Is the ground state in a magnetic field rotationally symmetric?

(a) A particle in the plane has H = −∇² − BL + B²r²/4 + v, with L its angular momentum, B = 2 and v = r⁴/2 + 2/r². Let E(m) be its lowest energy with L = m. Without a field the ground state has m = 0. Prove or refute that it still has.
(b) As in (a), with B = 10.

Bounds are rounded outwards (lower ones down, upper ones up). Differences and percentages come from the rounded numbers as printed.

(a) For ψ = rᵐe^(imθ)f(r) with m ≥ 0, f is a radial function in 2m + 2 dimensions with V = v + B²r²/4 − mB, and E(−m) = E(m) + 2mB.

For m = 1, V = r⁴/2 + r² − 2 + 2/r². Take f = φ = r e^(−r²), so that f′/φ = 1/r − 2r. Averaging over the normalized φ², ⟨rⁿ⁺²⟩/⟨rⁿ⟩ = (n + 6)/4, so ⟨1/r²⟩ = 1, ⟨r²⟩ = 3/2 and ⟨r⁴⟩ = 3. Then
  kinetic = ⟨4r² − 4 + 1/r²⟩ = 6 − 4 + 1 = 3
  potential = ⟨r⁴/2 + r² − 2 + 2/r²⟩ = 3/2 + 3/2 − 2 + 2 = 3
and E(1) ≤ 3 + 3 = 6.

For m = 0, V = r⁴/2 + r² + 2/r². For real W(r), integrating ‖ψ′ + Wψ‖² by parts gives H = A†A + U, with A = d/dr + W and U = V + div W − W², where div W = W′ + W/r (it is enough to treat ψ that vanish near r = 0). As A†A ≥ 0, E(0) ≥ inf U, and a number lies under U if the difference can be written with no negative term. With W = br + a/r, U = r⁴/2 + (1 − b²)r² + 2b − 2ab + (2 − a²)/r², and inf U is largest near a = −1.41 and b = 1.59. For W = 5r/3 − 4/(3r),
  div W = 10/3 and W² = 25r²/9 − 40/9 + 16/(9r²)
  U = r⁴/2 − 16r²/9 + 70/9 + 2/(9r²)
  r²(U − 25/4) = r⁶/2 − 16r⁴/9 + 55r²/36 + 2/9 = (r² − 11/6)²(r²/2 + 1/18) + 11r²/216 + 23/648 ≥ 0
so E(0) ≥ 25/4 = 6.25.

So the claim is false. Uncertified, the levels for m = 0 to 3 are 6.922, 5.976, 6.452 and 7.605. The proved E(0) − E(1) ≥ 6.25 − 6 = 0.25 is 26% of the numerical difference.

(b) For m = 5, V = r⁴/2 + 25r² − 50 + 2/r². Take f = φ = e^(−5r²/2), so that f′/φ = −5r. Averaging over the normalized φ², ⟨rⁿ⁺²⟩/⟨rⁿ⟩ = (n + 12)/10, so ⟨1/r²⟩ = 1, ⟨r²⟩ = 6/5 and ⟨r⁴⟩ = 42/25. Then
  kinetic = ⟨25r²⟩ = 30
  potential = ⟨r⁴/2 + 25r² − 50 + 2/r²⟩ = 21/25 + 30 − 50 + 2 = −429/25
and E(5) ≤ 30 − 429/25 = 321/25 = 12.84.

For m = 0, V = r⁴/2 + 25r² + 2/r². With W = ar, U = r⁴/2 + (25 − a²)r² + 2a + 2/r², and inf U is largest near a = 2.91. For W = 3r,
  div W = 6 and W² = 9r²
  U = r⁴/2 + 16r² + 6 + 2/r²
  r²(U − 101/6) = r⁶/2 + 16r⁴ − 65r²/6 + 2 = (r² − 1/3)²(r²/2 + 49/3) + 5/27 ≥ 0
so E(0) ≥ 101/6 > 16.83.

So the claim is false. Uncertified, the levels for m = 0 to 5 are 24.305, 17.521, 14.796, 13.615, 13.065 and 12.828. The proved E(0) − E(5) ≥ 16.83 − 12.84 = 3.99 is 35% of the numerical difference.